Bounds from concavity in the spinless t–V model on a two-dimensional net with 7-rings and five sites per cell at n = 1/2

Spinless fermions move on an infinite two-dimensional lattice with sites A, B, C, D and E in each cell. Each cell's bonds, with the far end's cell offset in brackets, are of four types:
  α: A–C
  β: B–C, A–B(1,1)
  γ: C–D, D–A(1,0)
  δ: D–E, D–E(1,1)
Coordination numbers are 3 for A and C, 2 for B and E, and 4 for D.

  H = Σ_bonds [−t T_ij + V q_i q_j],

with T_ij = c†_i c_j + h.c. and q_i = n_i − ½. Here t = 1 and V = 0.5. There are n = 1/2 fermions per site, or 5/2 per cell, and e is the ground-state energy per site. What do energy bounds at other values of V prove about w = ⟨∂H/∂V⟩ per site, in any ground state at V = 0.5?

Bounds on e and w are rounded outwards (lower ones down, upper ones up). Gaps come from the printed numbers.

Here w = 0.2⟨q_i q_j on α bonds⟩ + 0.4⟨q_i q_j on β bonds⟩ + 0.4⟨q_i q_j on γ bonds⟩ + 0.4⟨q_i q_j on δ bonds⟩, averaged over equivalent terms. The ground state at V = 0.5 is a trial state at any other V, so e(V) ≤ e(0.5) + (V − 0.5)w. A lower bound at a larger V therefore limits w from below, and one at a smaller V from above.

Lower bounds come from Anderson's argument. In a symmetry-averaged state equivalent terms have equal means, so one cell of H − μ Σ q_i has the same mean as any cluster operator h with the same total coefficient for each type of term. That mean is at least the lowest level of h over all particle numbers. The equivalent sites are A ~ C. The coefficients are optimized on the sites A00 A11 B11 C11 D11 E11, and then on A00 D01 A11 B11 C11 D11 E11 A21 A22 B22 C22 D22 E22, in 4 s a point. Sites are named by position, so B10 is site B of cell (1,0). Upper bounds are from mean-field states or strips in matrix-product states of bond dimension up to 64. The gap between the two is given relative to the energy that the upper bound gains over uncorrelated sites, filled at random. These have energy 0.

At V = 0.5, with sites numbered from 1 as listed, the coefficients on six sites, at μ = 0, round to
  h = −T_24 − 0.41 T_13 − 1.59 T_34 − 2 T_45 − 2 T_56 + 0.5 q_2 q_4 + 0.13 q_1 q_3 + 0.87 q_3 q_4 + q_4 q_5 + q_5 q_6.
With 0, 1, 2, … fermions the lowest levels are about 0.87, −3.25, −4.81, −5.040, −4.81, −3.25, 0.87. The proved minimum gives e ≥ −5.0396/5 ≥ −1.008.

At V = 1, the coefficients on six sites, at μ = 0, round to
  h = −T_24 − 0.41 T_13 − 1.59 T_34 − 2 T_45 − 2 T_56 + q_2 q_4 + 0.37 q_1 q_3 + 1.63 q_3 q_4 + 2 q_4 q_5 + 2 q_5 q_6.
The levels are about 1.75, −3.32, −5.22, −5.497, −5.22, −3.32, 1.75. The proved minimum gives e ≥ −5.4975/5 ≥ −1.100.

The table's other lower bounds, including all those on 13 sites, come from separate certificates that are not shown. Unless stated otherwise, what follows uses the better lower bound in each row.
V | lower bound, 6 sites | lower bound, 13 sites | upper bound | gap
0 | −0.924 | −0.757 | – | –
0.125 | −0.944 | −0.770 | – | –
0.25 | −0.965 | −0.785 | −0.745 | 5.4%
0.375 | −0.987 | −0.799 | – | –
0.5 | −1.008 | −0.815 | −0.769 | 6.0%
0.75 | −1.053 | −0.847 | – | –
1 | −1.100 | −0.882 | −0.818 | 7.8%
1.5 | −1.199 | −0.959 | – | –
2 | −1.305 | −1.046 | – | –

The chords from V = 0.5 are:
  to 0: w ≤ (−0.769 + 0.757)/0.5 ≤ −0.024
  to 0.125: w ≤ (−0.769 + 0.770)/0.375 ≤ 0.003
  to 0.25: w ≤ (−0.769 + 0.785)/0.25 ≤ 0.064
  to 0.375: w ≤ (−0.769 + 0.799)/0.125 ≤ 0.240
  to 0.75: w ≥ (−0.847 + 0.769)/0.25 ≥ −0.312
  to 1: w ≥ (−0.882 + 0.769)/0.5 ≥ −0.226
  to 1.5: w ≥ (−0.959 + 0.769) ≥ −0.190
  to 2: w ≥ (−1.046 + 0.769)/1.5 ≥ −0.185
So −0.185 ≤ w ≤ −0.024, from V = 2 and 0. The trial state has −0.097 (uncertified). With six sites the range is −0.358 to 0.310. The short chord to 0.75 is not the best, and over so small a step the gap 0.046 amounts to 0.18 in w.

At V = 0.25 the best chords go to 1.5 and 0: w ≥ (−0.959 + 0.745)/1.25 ≥ −0.172 and w ≤ (−0.745 + 0.757)/0.25 ≤ 0.048, against −0.096 in the trial state.
At V = 1 the best chords go to 2 and 0: w ≥ (−1.046 + 0.818) ≥ −0.228 and w ≤ (−0.818 + 0.757) ≤ −0.061, against −0.098 in the trial state.
These two ranges overlap, so they do not prove that w changes at all. Concavity also fills in the table: e(0.625) is at least the average of −0.815 and −0.847, so at least −0.831, and at most −0.769 + 0.125 × (−0.024) ≤ −0.772.